Glauber dynamics of the three-state Potts model on the honeycomb lattice with a site on every edge

Every site of the honeycomb lattice with a site on every edge (each corner site has 3 neighbours; each edge site has 2 neighbours) has a colour a, b or c. A configuration's weight has a factor 1/2 per bond with equal colours. At rate 1 each site is redrawn given the rest. Bound the generator's least nonzero decay rate Δ, for all large periodic systems whose sides are multiples of 6 cells.

All bounds and ranges are rounded outwards (lower limits down, upper ones up). The percentage width comes from the printed bounds.

Dobrushin's bound. A one-site difference between two coupled copies heals at rate 1. It spreads to a neighbour no faster than its influence, the total variation by which it changes that neighbour's law. So Δ ≥ 1 − Σ influence. Throughout, outside neighbours are treated as independent, even if shared or adjacent, which only adds cases. A site's law, as one neighbour (the partner) changes, with one row for each value of its odds, up to symmetry:
other neighbours | odds a:b:c without the partner | odds if the partner is a, b, c | influence
corner site:
ab | 1:1:2 | 1:2:4, 2:1:4, 1:1:1 | 5/21
aa | 1:4:4 | 1:8:8, 1:2:4, 1:4:2 | 2/7
edge site:
a | 1:2:2 | 1:4:4, 1:1:2, 1:2:1 | 1/4
Here weighting corner and edge sites 7:6 multiplies each term by the neighbour's weight over the site's, and 1 − max((18/7)·1/4, (7/3)·2/7) gives Δ ≥ 1/3.

Pairs. Minus the generator is a sum H of projectors hₓ = 1 − (conditional average over site x), which commute unless adjacent, so H² ≥ H + Σ{h,h′} over bonds. Also {h,h′} ≥ −c(th + h′/t) for any t > 0, with c the two sites' maximal correlation given the rest. The largest distinct values:
their odds without each other | joint weights | c²
1:4:4, 1:2:2 | [[1,4,4], [8,8,16], [8,16,8]] | 1/14
1:4:4, 2:1:2 | [[1,1,2], [8,2,8], [8,4,4]] | 0.0494
1:1:2, 1:2:2 | [[1,4,4], [2,2,4], [4,8,4]] | (29 + √166)/756
1:1:2, 2:2:1 | [[1,2,1], [2,1,1], [4,4,1]] | 1/28
So c ≤ 0.2673. Then weighting corner and edge sites 5:4 multiplies each term by the neighbour's weight over the site's, and 1 − max((12/5)·0.2673, (5/2)·0.2673) gives Δ ≥ 0.331.

The coefficient of h may depend on the other sites, which h leaves alone. An exact check shows {h,h′} + ah + a′h′ ≥ 0 with these a, listed by the site's odds without its partner, for partner a, b, c:
corner site: 1:4:4 → 0.21, 0.26, 0.26; 1:1:2 → 0.18, 0.18, 0.21; 1:2:1 → 0.18, 0.21, 0.18; 4:1:4 → 0.26, 0.21, 0.26; 2:1:1 → 0.21, 0.18, 0.18; 4:4:1 → 0.26, 0.26, 0.21
edge site: 1:2:2 → 0.31, 0.31, 0.31; 2:1:2 → 0.31, 0.31, 0.31; 2:2:1 → 0.31, 0.31, 0.31
Over its bonds, a site's a add up, for example, to 0.26 + 2·0.18 = 0.62 amid aab (corner); 0.26 + 2·0.18 = 0.62 amid aac (corner); 2·0.18 + 0.26 = 0.62 amid abb (corner); 0.21 + 0.21 + 0.21 = 0.63 amid abc (corner); 0.31 + 0.31 = 0.62 amid ab (edge); 0.31 + 0.31 = 0.62 amid ac (edge); 0.31 + 0.31 = 0.62 amid bc (edge). The largest possible sum is 0.63, so Δ ≥ 0.37.

Clusters. A semidefinite program shares the products in H² among the bonds and the connected sets of k sites, so that each set's Σb{h,h′} + Σah is ≥ 0 for every boundary. Then Δ ≥ 1 − Σa, summed over the sets that contain a site.
k | shapes | boundary cases | Δ ≥ (each a constant) | Δ ≥ (each a depends on the neighbours) | unknowns in the latter | seconds
2 | 1 | 18 | 0.345 | 0.398 | 27 | 0.03
3 | 2 | 57 | 0.450 | 0.477 | 82 | 0.5
4 | 2 | 82 | 0.495 | 0.507 | 117 | 15
Without the positive products of non-neighbours, k = 4 gives 0.475.

Upper bound. Δ ≤ ⟨H²⟩/⟨H⟩ for any test function. Take Σεₓuₓ, with u = 0, 1, −1 on a, b, c and ε alternating in sign, of size 4:3 on corner and edge sites. With dₓ = hₓuₓ, the ratio is 1 + 2Σ_bonds Re(ε*ε′)⟨dd′⟩/Σ_sites |ε|²⟨d²⟩. Each average lies between its extremes over all boundary conditions of a surrounding patch:
patch | ⟨d²⟩ corner | ⟨d²⟩ edge | ⟨dd′⟩ | Δ ≤
5 sites (0.01 s) | 0.526 to 0.625 | 0.558 to 0.662 | 0.094 to 0.126 | 0.643
10 sites (0.04 s) | 0.574 to 0.604 | 0.604 to 0.624 | 0.109 to 0.118 | 0.567
12 sites (0.2 s) | 0.579 to 0.596 | 0.606 to 0.619 | 0.109 to 0.117 | 0.562
Per cell, the last is 1 + (−144·0.109)/(32·0.596 + 27·0.619). So 0.507 ≤ Δ ≤ 0.562, a width of 9.8% of the upper bound.